Energy bounds for the spin-½ Heisenberg chain with bonds from the substitution A → AAB, B → AA

An infinite chain has spins Sₙ of length ½ (ħ = 1). A bond of type A adds Sₙ·Sₙ₊₁ to H, and one of type B adds −2 Sₙ·Sₙ₊₁. The letters are those of the infinite word that A → AAB, B → AA generates. Bound the ground-state energy per site, e.

Bounds are rounded outwards (lower ones down, upper ones up). Gaps come from the printed bounds.

The word begins AABAABAAAABAABAAAABAABAA. The letter counts transform by [[2, 2], [1, 0]], with leading eigenvalue 1 + √3, so A and B have frequencies −1 + √3 and 2 − √3. Counting longer words in the substituted ones gives theirs likewise. Share each term equally among the windows of three spins that hold it. H is the sum of the windows' operators, so e is at least the mean of their lowest levels.

bonds | frequency | operator | lowest level
AA | −3 + 2√3 | 0.5 S₁·S₂ + 0.5 S₂·S₃ | −0.5
AB | 2 − √3 | 0.5 S₁·S₂ − S₂·S₃ | (1 − 2√7)/8 ≈ −0.5364
BA | 2 − √3 | −S₁·S₂ + 0.5 S₂·S₃ | (1 − 2√7)/8 ≈ −0.5364

So e ≥ −0.5196.

On four spins equal shares give −0.5163. Shares may depend on the word, if they still add up along the chain. These optimized and rounded ones do better:

bonds | frequency | operator | lowest level
AAA | −5 + 3√3 | 0.3 S₁·S₂ + 0.4 S₂·S₃ + 0.3 S₃·S₄ | −(5 + 2√7)/20 ≈ −0.5146
AAB | 2 − √3 | 0.3 S₁·S₂ + 0.7 S₂·S₃ − S₃·S₄ | −0.7226
ABA | 2 − √3 | 0 | 0
BAA | 2 − √3 | −S₁·S₂ + 0.7 S₂·S₃ + 0.3 S₃·S₄ | −0.7226

So e ≥ −0.4882.

On five spins equal shares give −0.4930. These optimized and rounded ones do better:

bonds | frequency | operator | lowest level
AAAA | (−5 + 3√3)/2 | 0.25 S₁·S₂ + 0.25 S₂·S₃ + 0.25 S₃·S₄ + 0.25 S₄·S₅ | −0.4820
AAAB | (−5 + 3√3)/2 | 0.25 S₁·S₂ + 0.5 S₂·S₃ + 0.75 S₃·S₄ − S₄·S₅ | −0.9610
AABA | 2 − √3 | 0 | 0
ABAA | 2 − √3 | 0 | 0
BAAA | (−5 + 3√3)/2 | −S₁·S₂ + 0.75 S₂·S₃ + 0.5 S₃·S₄ + 0.25 S₄·S₅ | −0.9610
BAAB | (9 − 5√3)/2 | −S₁·S₂ + S₂·S₃ + S₃·S₄ − S₄·S₅ | −(1 + √21)/4 ≈ −1.3956

So e ≥ −0.4729.

From above, cut the chain into blocks in symmetrized ground states, so that cut bonds average to zero. For example, open blocks have ground energies −0.750 for A, −0.500 for B, −1.616 for AAA, −1.432 for AAB and −1.732 for ABA. Optimized cuts give e ≤ −0.341 for blocks of up to 2 spins, −0.390 for 4, −0.406 for 6, −0.419 for 8, −0.424 for 10, −0.429 for 12 and −0.432 for 14. With up to six, the main blocks are BAABA (24% of the spins), AABAA (19%) and ABAAB (18%). After 7 substitutions A and B become blocks of 1224 and 896 spins that tile the chain with the frequencies of A and B. On them, matrix-product states of bond dimension 16 have energies of at most −551.51 and −403.75, so the mean energy over the mean length gives e ≤ −0.4505.

In the optimized lower bounds below, each window may pass to the next any operator on their common spins, which can beat the shares printed above. A gap is the distance to −0.4505, as a fraction of |e| ≈ 0.4505.

spins | words | equal shares | gap | optimized | gap | time
3 | 3 | −0.5196 | 15% | −0.5196 | 15% | 0.08 s
4 | 4 | −0.5163 | 15% | −0.4881 | 8.3% | 0.1 s
5 | 6 | −0.4930 | 9.4% | −0.468 | 3.9% | 0.3 s
6 | 7 | −0.487 | 8.1% | −0.4553 | 1.1% | 0.5 s
7 | 8 | −0.480 | 6.5% | −0.4531 | 0.58% | 0.7 s
8 | 9 | −0.476 | 5.7% | −0.4523 | 0.40% | 2 s

Hence −0.4523 ≤ e ≤ −0.4505. The lower bound comes from the optimized windows of eight spins in this table, by a separate certificate that is not printed.